Closing an energy window from both sides: 8 electrons in 6 orbitals of vinyl acetate with its C2–O3 bond stretched to 1.65 Å

Vinyl acetate (C₄H₆O₂, SMILES C=COC(C)=O, with its heavy atoms numbered from the left), with its C2–O3 bond stretched from 1.38 to 1.65 Å. Bond lengths in Å: C1–C2 1.32. We keep 8 electrons in 6 localized RHF/6-31G orbitals, and freeze the other 38. Filled in the mean field: 1 = sp(O3), 2 = π(C1–C2), 3 = p(O3), 4 = σ(C2–O3). Empty: 5 = σ*(C2–O3), 6 = π*(C1–C2).

H = Σ h_pq E_pq + ½ Σ (pq|rs)(E_pq E_rs − δ_qr E_ps), where E_pq = a_p†a_q + b_p†b_q, and a and b annihilate up and down electrons. Our bounds are for this finite model, defined by these rounded integrals, with h_pq = h_qp, (pq|rs) = (qp|rs) = (rs|pq) and all others zero. Repulsion integrals under 3 were replaced by their mean field. All energies are in millihartree.
h11 = −4561, h22 = −2445, h33 = −4158, h44 = −4440, h55 = −3337, h66 = −2215, h14 = −329, h15 = 91, h23 = −64, h26 = 344, h36 = −190, h45 = 611
(11|11) = 899, (11|22) = 233, (11|33) = 687, (11|44) = 575, (11|55) = 480, (11|66) = 244, (22|22) = 457, (22|33) = 237, (22|44) = 319, (22|55) = 389, (22|66) = 467, (33|33) = 710, (33|44) = 595, (33|55) = 477, (33|66) = 250, (44|44) = 733, (44|55) = 612, (44|66) = 337, (55|55) = 629, (55|66) = 413, (66|66) = 499
(13|13) = 88, (14|14) = 38, (15|15) = 32, (24|24) = 7, (25|25) = 15, (26|26) = 142, (34|34) = 50, (35|35) = 18, (36|36) = 10, (45|45) = 169, (46|46) = 9, (56|56) = 20
(11|14) = 16, (11|15) = 9, (11|26) = −39, (11|36) = 58, (11|45) = −177, (22|14) = 10, (22|15) = −19, (22|26) = −6, (22|36) = −21, (22|45) = 73, (33|14) = 24, (33|15) = −5, (33|26) = −47, (33|36) = 58, (33|45) = −167, (44|14) = 45, (44|15) = −41, (44|23) = 12, (44|26) = −87, (44|36) = 29, (44|45) = −114, (55|14) = 27, (55|15) = −36, (55|23) = 12, (55|26) = −111, (55|36) = 11, (55|45) = 3, (66|14) = 9, (66|15) = −21, (66|36) = −22, (66|45) = 78
(13|16) = 13, (13|24) = 4, (13|25) = 3, (13|34) = 35, (13|35) = −13, (13|56) = −5, (14|15) = −31, (14|45) = −16, (15|26) = 9, (15|36) = 3, (16|34) = 5, (23|26) = −14, (23|45) = 5, (24|25) = 10, (24|34) = 7, (24|46) = −8, (24|56) = −11, (25|34) = 6, (25|46) = −10, (25|56) = −16, (26|36) = −4, (26|45) = −33, (34|35) = −24, (34|56) = −11, (35|46) = −4, (36|45) = −30, (46|56) = 12

We want a narrow window on the energy E of the lowest singlet. Is the lower bound or the trial state more at fault? The variational 2-RDM (two-electron reduced density matrix) lower bound, or bootstrap, is a semidefinite program. Its unknowns are the one- and two-body moments (expectation values), and it minimizes ⟨H⟩ under conditions that the true state meets. The moments that it finds, the minimizer, need not be those of any state. They can be taken real, and averaged over spin rotations and the changes of orbitals' signs that leave H unchanged. We start with the sum rules ⟨N⟩ = 8, ⟨E_pq N⟩ = 8⟨E_pq⟩ and ⟨S²⟩ = 0, and with ⟨O†O⟩ ≥ 0 for every O that removes two electrons (the P condition), adds two (Q) or moves one (G). At each step we try further conditions, going on to larger ones, up to a limit, if none gains much. We shortlist them by their results, and from that list keep the cheapest that gains at least three quarters as much as the best. We then try some larger trial states, and take the smallest that would gain more than that condition did. As if full CI were out of reach, we allow at most 89 coefficients.

For orbital 1, say, α1 = a1†a1, β1 = b1†b1, α1′ = 1 − α1, n1 = E11, m1 = 2 − n1, S1 is its spin, and z1 and d1 project on zero and double occupation. A configuration lists the number of electrons in each orbital. The upper bound comes from a cheap configuration-interaction (CI) trial state, here CI in the configurations 222200, 202202, 222020, 212111, 221111 and 022220, at −18241.041. Its main configurations, with their weights rounded down, are 222200 94.8%, 202202 3.8%, 222020 0.97%, 212111 0.14%, 221111 0.08%. We start from the minimizer's likeliest configuration, and add others, now and later, in order of their gains in perturbation theory. Numbers are computed in floating point unless they are called proved. Proved bounds are rounded outwards. Unproved energies and gains can be off by 1 in their last digit, as we round them so that they add up. Working uses the printed numbers, an expectation value given without working uses the unrounded moments, and a 0 may be a small number rounded.

Step 1. P, Q and G give −18246.471, which leaves a gap of 5.430. We show a few of the moments, rounded, in units of 10⁻⁴. We mostly pick ones that differ a lot from the trial state's, or that a test below depends on.
moment | meaning | trial state | minimizer
n5 | electrons in σ*(C2–O3) | 221 | 328
m2m4 | holes in π(C1–C2) times holes in σ(C2–O3) | 14 | 106
m2n5 | holes in π(C1–C2) times electrons in σ*(C2–O3) | 14 | 123
m2n6 | holes in π(C1–C2) times electrons in π*(C1–C2) | 1572 | 1736
n5n6 | electrons in σ*(C2–O3) times electrons in π*(C1–C2) | 23 | 133
E41 | an electron from sp(O3) to σ(C2–O3) | 0 | 65
E54² | a pair from σ(C2–O3) to σ*(C2–O3) | −1922 | −2220
Against the trial state, the minimizer changes the terms of H that move no electrons by +11.92. Among the others, it saves most on moving a pair from σ(C2–O3) to σ*(C2–O3) (−5.04), then an electron from sp(O3) to σ(C2–O3) (−2.83), then a pair from π(C1–C2) to π*(C1–C2) (−2.42).
With K = n5 + n6 electrons excited, ⟨K(K − 1)⟩/⟨K⟩ would be 1 for double excitations alone. It is 1.00 in the trial state and 1.17 in the minimizer, whose excitations come in larger bunches.

Erdahl's T1 condition is ⟨O†O + OO†⟩ ≥ 0 for any sum O of products of three annihilators. The three-body terms cancel. T2 is like T1, but for products of a creator followed by two annihilators. The negative eigenvalues of the whole T1 matrix, over spin orbitals, add up to −271 in those units, with most weight on products of the orbitals 256 (21%), 456 (13%), 245 (13%) and 246 (12%). Those of T2 add up to −1673, led by 4†26 (6%), 5†26 (5%), 5†45 (5%) and 2†26 (5%).

To find the numbered tests, we scan thousands of simple inequalities at the minimizer, and pick a few that it breaks, favouring short ones with a large estimated gain.

(1) This tests the amplitude for moving two electrons from π(C1–C2) and σ*(C2–O3) to σ(C2–O3) and π*(C1–C2) with the T1 operators u = a2b5a6, v = a4a5b5 and w = a4a6b6, writing (u,v) for ⟨u†v + vu†⟩.
(u,u) = ⟨α2β5α6 + α2′β5′α6′⟩ = ⟨½ m2 − ¼ m2n5 − ¼ m2n6 + ¼ n5n6 − ⅓ S2·S5 + ⅓ S2·S6 − ⅓ S5·S6⟩ = ½(874) − ¼(123) − ¼(1736) + ¼(133) − ⅓(9) + ⅓(−7) − ⅓(−8) ≈ 2.8
(v,v) = ⟨α4α5β5 + α4′α5′β5′⟩ = ⟨½ m4 + d5 − ½ m4n5⟩ = ½(297) + 151 − ½(572) = 13.5
(w,w) = ⟨α4α6β6 + α4′α6′β6′⟩ = ⟨½ m4 + d6 − ½ m4n6⟩ = ½(297) + 432 − ½(110) = 525.5
(u,v) = ⟨−a2†a6†a5a4⟩ = ⟨−⅙ E24E65 + ⅙ E64E25⟩ = −⅙(10) + ⅙(10) = 0
(u,w) = ⟨−a4†b6†b5a2⟩ = ⟨−⅓ E42E65 − ⅙ E62E45⟩ = −⅓(349) − ⅙(−198) ≈ −83
(v,w) = ⟨a6†b6†b5a5⟩ = ⟨½ E65²⟩ = ½(105) = 52.5
For O = 5u − 2v + w, (O,O) = 25(2.8) + 4(13.5) + 525.5 − 20(0) + 10(−83) − 4(52.5) = −390.5, which is impossible. The trial state gives 223.

(2) This tests the amplitude for moving two electrons from π(C1–C2) and σ*(C2–O3) to σ(C2–O3) and π*(C1–C2) with the T2 operators u = E42a6, v = E46a2 and w = E56a6.
(u,u) = ⟨m2 − ½ m2m4 − ½ m2n6 + ½ m4n6 − 2 S2·S4⟩ = 874 − ½(106) − ½(1736) + ½(110) − 2(−11) = 30
(v,v) = ⟨m2 − ½ m2m4 − ½ m2n6 + ½ m4n6 − 2 S4·S6⟩ = 874 − ½(106) − ½(1736) + ½(110) − 2(3) = 2
(w,w) = ⟨½ n5 + d6 − ½ n5n6⟩ = ½(328) + 432 − ½(133) = 529.5
(u,v) = ⟨−½ m2 + ¼ m2m4 + ¼ m2n6 − ¼ m4n6 + S2·S4 − S2·S6 + S4·S6⟩ = −½(874) + ¼(106) + ¼(1736) − ¼(110) + (−11) − (−7) + 3 = −5
(u,w) = ⟨½ E42E65⟩ = ½(349) = 174.5
(v,w) = ⟨−½ E42E65 − ½ E62E45⟩ = −½(349) − ½(−198) = −75.5
For O = 3u − v − w, (O,O) = 9(30) + 2 + 529.5 − 6(−5) − 6(174.5) + 2(−75.5) = −366.5, which is impossible. The trial state gives 117. Mixing in 366.5/483.5 ≈ 76% of the trial state would repair it, so alone it can close at most that much of the gap.

T2′ extends T2 by letting each of its two squares add its own single annihilators, on any of the same orbitals, to O. Braces limit O to some orbitals. Three sets in braces give the orbitals for each of O's three factors. Doublet or quartet limits O to that spin. We can ask that a few orbitals have a positive reduced density matrix, with only the electron numbers and spins that the other orbitals can complete. Its higher moments are new unknowns, shared with any other condition on those orbitals.
A condition's cost is its number of Lagrange multipliers: one for an equation or inequality, and r(r + 1)/2 for each spin block with r rows, which makes 2034 for P, Q and G. Its least eigenvalue is that of its matrix at the current minimizer, in the moments' units, with a row for each distinct product of operators. Its gain is the rise in the bound when we add it and solve again. A density matrix has a row for each allowed state. Higher moments are chosen to make the least eigenvalue as large as possible, even where kept conditions share them.
To search for good orbitals for a type of condition, we estimate the gains of many choices, solve with up to three of the most promising, and list the best. Other candidates may just take the orbitals of a numbered test. In all we solve with 13 conditions, and list 7.
condition | cost | least eigenvalue | gain
(2) alone | 1 | – | 0.232
T2 on {4,5}†{6}{2,6} | 24 | −15 | 0.389
T1 on {2,4}{5,6}{5,6} | 39 | −20 | 0.404
T2′ on {2,5} | 81 | −6.9 | 0.013
density matrix of {2,5,6} | 91 | −1.4 | 0.245
T2′ on {4,5}†{2,6}{2,6} | 139 | −19 | 0.461
quartet T2 on {2,4,5}†{2,5,6}{4,5,6} | 171 | −20 | 0.506
We keep T2 on {4,5}†{6}{2,6}, and the gap falls to 5.041.

We can also lower the upper bound. The trial state has 8 coefficients, one for each spin-adapted configuration, and we try some with more.
trial state | coefficients | fall in energy
CI with no singly occupied orbital (DOCI) | 15 | −1.799
CISD (up to two electrons moved from 222200) | 45 | 2.509
multireference CISD (up to two electrons moved from 222200 or 202202) | 66 | 3.821
CISDT (up to three electrons moved from 222200) | 85 | 2.845
We move to CISD (up to two electrons moved from 222200), at −18243.550, and the gap falls to 2.532.

Step 2.
moment | meaning | trial state | minimizer
m2n5 | holes in π(C1–C2) times electrons in σ*(C2–O3) | 23 | 115
m2n6 | holes in π(C1–C2) times electrons in π*(C1–C2) | 1581 | 1727
n5n6 | electrons in σ*(C2–O3) times electrons in π*(C1–C2) | 32 | 115
E54² | a pair from σ(C2–O3) to σ*(C2–O3) | −2031 | −2176
E65² | a pair from σ*(C2–O3) to π*(C1–C2) | 44 | 138

The negative eigenvalues of T1 add up to −182, led by 256 (19%), 266 (11%), 245 (10%) and 456 (10%). Those of T2 add up to −1116, led by 4†26 (8%), 5†26 (7%), 6†45 (7%) and 2†45 (6%).

(3) This tests the amplitude for moving a pair from σ*(C2–O3) to π*(C1–C2) with the T1 operators u = a2a6b6, v = a4a5b6 and w = a2a5b5.
(u,u) = ⟨α2α6β6 + α2′α6′β6′⟩ = ⟨½ m2 + d6 − ½ m2n6⟩ = ½(880) + 427 − ½(1727) = 3.5
(v,v) = ⟨α4α5β6 + α4′α5′β6′⟩ = ⟨½ m4 − ¼ m4n5 − ¼ m4n6 + ¼ n5n6 + ⅓ S4·S5 − ⅓ S4·S6 − ⅓ S5·S6⟩ = ½(289) − ¼(554) − ¼(89) + ¼(115) + ⅓(−18) − ⅓(3) − ⅓(−13) ≈ 9.8
(w,w) = ⟨α2α5β5 + α2′α5′β5′⟩ = ⟨½ m2 + d5 − ½ m2n5⟩ = ½(880) + 146 − ½(115) = 528.5
(u,v) = ⟨a2†a6†a5a4⟩ = ⟨⅙ E24E65 − ⅙ E64E25⟩ = ⅙(14) − ⅙(8) = 1
(u,w) = ⟨a6†b6†b5a5⟩ = ⟨½ E65²⟩ = ½(138) = 69
(v,w) = ⟨a4†b6†b5a2⟩ = ⟨⅓ E42E65 + ⅙ E62E45⟩ = ⅓(300) + ⅙(−200) ≈ 67
For O = 6u + 4v − w, (O,O) = 36(3.5) + 16(9.8) + 528.5 + 48(1) − 12(69) − 8(67) ≈ −505, which is impossible. The trial state gives 198.

(4) X = m2 + m3 − n6, or 4 less the electrons in π(C1–C2), p(O3) and π*(C1–C2), takes integer values, so X² ≥ X.
⟨X⟩ = ⟨m2 + m3 − n6⟩ = 16
⟨X²⟩ = ⟨m2 + m3 + n6 + 2 z2 + 2 z3 + 2 d6 + 2 m2m3 − 2 m2n6 − 2 m3n6⟩ = 11
⟨½X(X − 1)⟩ = ½(11) − ½(16) = −2.5, which is impossible. The trial state gives 2.1. So alone it can close at most 2.5/4.6 ≈ 54% of the gap.

We solve with 13 conditions, and list 8.
condition | cost | least eigenvalue | gain
(4) alone | 1 | – | 0.004
(3) with any coefficients | 6 | −10 | 0.125
density matrix of {2,5,6} | 91 | −1.6 | 0.108
quartet T2 on {2,4,5}†{2,5,6}{4,5,6} | 171 | −13 | 0.200
T1 on {2,4,5,6} | 220 | −15 | 0.212
quartet T2 on {2,3,4,5,6}†{2,5,6}{4,5,6} | 465 | −15 | 0.365
T2′ on {2,4,5}†{6}{2,4,5,6} | 480 | −6.8 | 0.175
T1 on {2,6}{2,4,5}{3,4,5,6} | 480 | −17 | 0.361
We keep quartet T2 on {2,3,4,5,6}†{2,5,6}{4,5,6}, and the gap falls to 2.167.

trial state | coefficients | fall in energy
the same CI with 202022, 221021 and 211112 added | 49 | 1.319
multireference CISD (up to two electrons moved from 222200 or 202202) | 66 | 1.312
CI with at most two singly occupied orbitals | 75 | −2.510
multireference CISD (up to two electrons moved from 222200, 202202 or 222020) | 84 | 1.535
We move to the same CI with 202022, 221021 and 211112 added, at −18244.869, and the gap falls to 0.848.

Step 3.
moment | meaning | trial state | minimizer
m2 | holes in π(C1–C2) | 854 | 873
n5 | electrons in σ*(C2–O3) | 299 | 320
m2n6 | holes in π(C1–C2) times electrons in π*(C1–C2) | 1685 | 1717
E65² | a pair from σ*(C2–O3) to π*(C1–C2) | 45 | 61
E52E64 | electrons from π(C1–C2) to σ*(C2–O3) and from σ(C2–O3) to π*(C1–C2) | 195 | 278
Against the trial state, the minimizer changes the terms of H that move no electrons by +2.09. Among the others, it saves most on moving two electrons from π(C1–C2) and σ(C2–O3) to σ*(C2–O3) and π*(C1–C2) (−0.68), then an electron from sp(O3) to σ(C2–O3) (−0.45), then a pair from π(C1–C2) to π*(C1–C2) (−0.40).

The negative eigenvalues of T1 add up to −46, led by 266 (16%), 256 (13%), 455 (13%) and 246 (9%). Those of T2 add up to −362, led by 4†26 (7%), 5†26 (7%), 6†45 (6%) and 2†26 (5%).

(5) This tests the amplitude for moving an electron from π(C1–C2) to p(O3) with the T1 operators u = a2a6b6, v = a3a6b6 and w = a2a5b5.
(u,u) = ⟨α2α6β6 + α2′α6′β6′⟩ = ⟨½ m2 + d6 − ½ m2n6⟩ = ½(873) + 425 − ½(1717) = 3
(v,v) = ⟨α3α6β6 + α3′α6′β6′⟩ = ⟨½ m3 + d6 − ½ m3n6⟩ = ½(30) + 425 − ½(39) = 420.5
(w,w) = ⟨α2α5β5 + α2′α5′β5′⟩ = ⟨½ m2 + d5 − ½ m2n5⟩ = ½(873) + 136 − ½(56) = 544.5
(u,v) = ⟨−a3†a2 + a3†a2α6 + a3†a2β6⟩ = ⟨−½ E32 + ½ E32n6⟩ = −½(64) + ½(141) = 38.5
(u,w) = ⟨a6†b6†b5a5⟩ = ⟨½ E65²⟩ = ½(61) = 30.5
(v,w) = 0
For O = 20u − 2v − w, (O,O) = 400(3) + 4(420.5) + 544.5 − 80(38.5) − 40(30.5) + 4(0) = −873.5, which is impossible. The trial state gives 193.

We solve with 18 conditions, and list 9.
condition | cost | least eigenvalue | gain
(5) with any coefficients | 6 | −2.3 | 0.010
T1 on {2,5}{3,6}{2,3,4,6} | 289 | −2.7 | 0.025
T1 on {2,6}{2,4,5}{3,4,5,6} | 480 | −3.2 | 0.047
density matrix of {2,3,5,6} | 507 | −0.25 | 0.156
T2′ on {2,3,6} | 606 | −1.0 | 0.018
quartet T2 on {1,2,3,4,5,6}†{2,5,6}{4,5,6} | 666 | −0.99 | 0.015
T1 on {2,3,4,5,6} | 875 | −4.0 | 0.127
T2 on {1,2,4,5,6}†{2,6}{2,3,5,6} | 2155 | −5.2 | 0.208
all of T1 | 2695 | −5.8 | 0.319
We keep all of T1, and the gap falls to 0.529.

trial state | coefficients | fall in energy
the same CI with 102122, 212021 and 002222 added | 52 | 0.140
the same CI with 102122, 212021, 002222, 121121, 220112, 202112, 112121 and 012221 added | 59 | 0.233
multireference CISD (up to two electrons moved from 222200, 202202 or 222020) | 84 | 0.216
The condition gained more, so the trial state stays.

Step 4.
moment | meaning | trial state | minimizer
m2 | holes in π(C1–C2) | 854 | 867
n5 | electrons in σ*(C2–O3) | 299 | 315
n6 | electrons in π*(C1–C2) | 876 | 889
E41 | an electron from sp(O3) to σ(C2–O3) | 55 | 63
E54² | a pair from σ(C2–O3) to σ*(C2–O3) | −2152 | −2172

The whole T1 matrix has hardly any negative part. The negative eigenvalues of T2 add up to −99, led by 4†45 (5%), 6†26 (4%), 1†45 (4%) and 2†16 (3%).

We solve with 13 conditions, and list 7.
condition | cost | least eigenvalue | gain
density matrix of {2,3,5,6} | 507 | −0.05 | 0.042
quartet T2 on {1,2,3,6}†{1,4,5,6}{2,4,5,6} | 820 | −0.59 | 0.007
T1 on {1,2,3,4,5} | 875 | 0.18 | 0.000
T2 on {1,2,4,5,6}†{2,6}{2,3,5,6} | 2155 | −0.28 | 0.001
T2′ on {2,3,4,5} | 2928 | −0.25 | 0.000
quartet T2 | 4095 | −1.5 | 0.086
T2′ on {1,2,3,4,6}†{1,2,4,5,6}{2,3,4,5,6} | 19503 | −5.0 | 0.216
The last addition has cut the gain of T2 on {1,2,4,5,6}†{2,6}{2,3,5,6} from 0.208 to 0.001. We keep T2′ on {1,2,3,4,6}†{1,2,4,5,6}{2,3,4,5,6}, and the gap falls to 0.313.

trial state | coefficients | fall in energy
the same CI with 102122, 212021 and 002222 added | 52 | 0.140
the same CI with 102122, 212021, 002222, 121121, 220112, 202112, 112121 and 012221 added | 59 | 0.233
multireference CISD (up to two electrons moved from 222200, 202202 or 222020) | 84 | 0.216
We move to the same CI with 102122, 212021, 002222, 121121, 220112, 202112, 112121 and 012221 added, at −18245.102, and the gap falls to 0.080.

We stop here, as the gap is under 0.3.

These four additions cost 22687. Leaving out each addition in turn would lose 0.000, 0.000, 0.009 and 0.216. So quartet T2 on {2,3,4,5,6}†{2,5,6}{4,5,6}, for one, could now be dropped. For comparison, with the last trial state, P, Q and G would leave 0.296 with all of T1 at a cost of 2695, or 0.033 with all of T2′ at a cost of 30201.

For the conditions that we kept, the Lagrange multipliers write H as a constant plus terms with nonnegative expectation values (a sum-of-squares certificate, too long to print). Rounding them and the trial state, checking in exact arithmetic and rounding the result outwards proves −18245.183 ≤ E ≤ −18245.101.
Evaluating the certificate in the trial state shows where the remaining gap is, rounded so as to add up: 0.009 in Q, 0.031 in G, 0.004 in all of T1 and 0.036 in T2′ on {1,2,3,4,6}†{1,2,4,5,6}{2,3,4,5,6}. The other conditions have under 0.001 each. Full CI, which is affordable here, gives −18245.126, so 0.024 of the gap is the trial state's own error.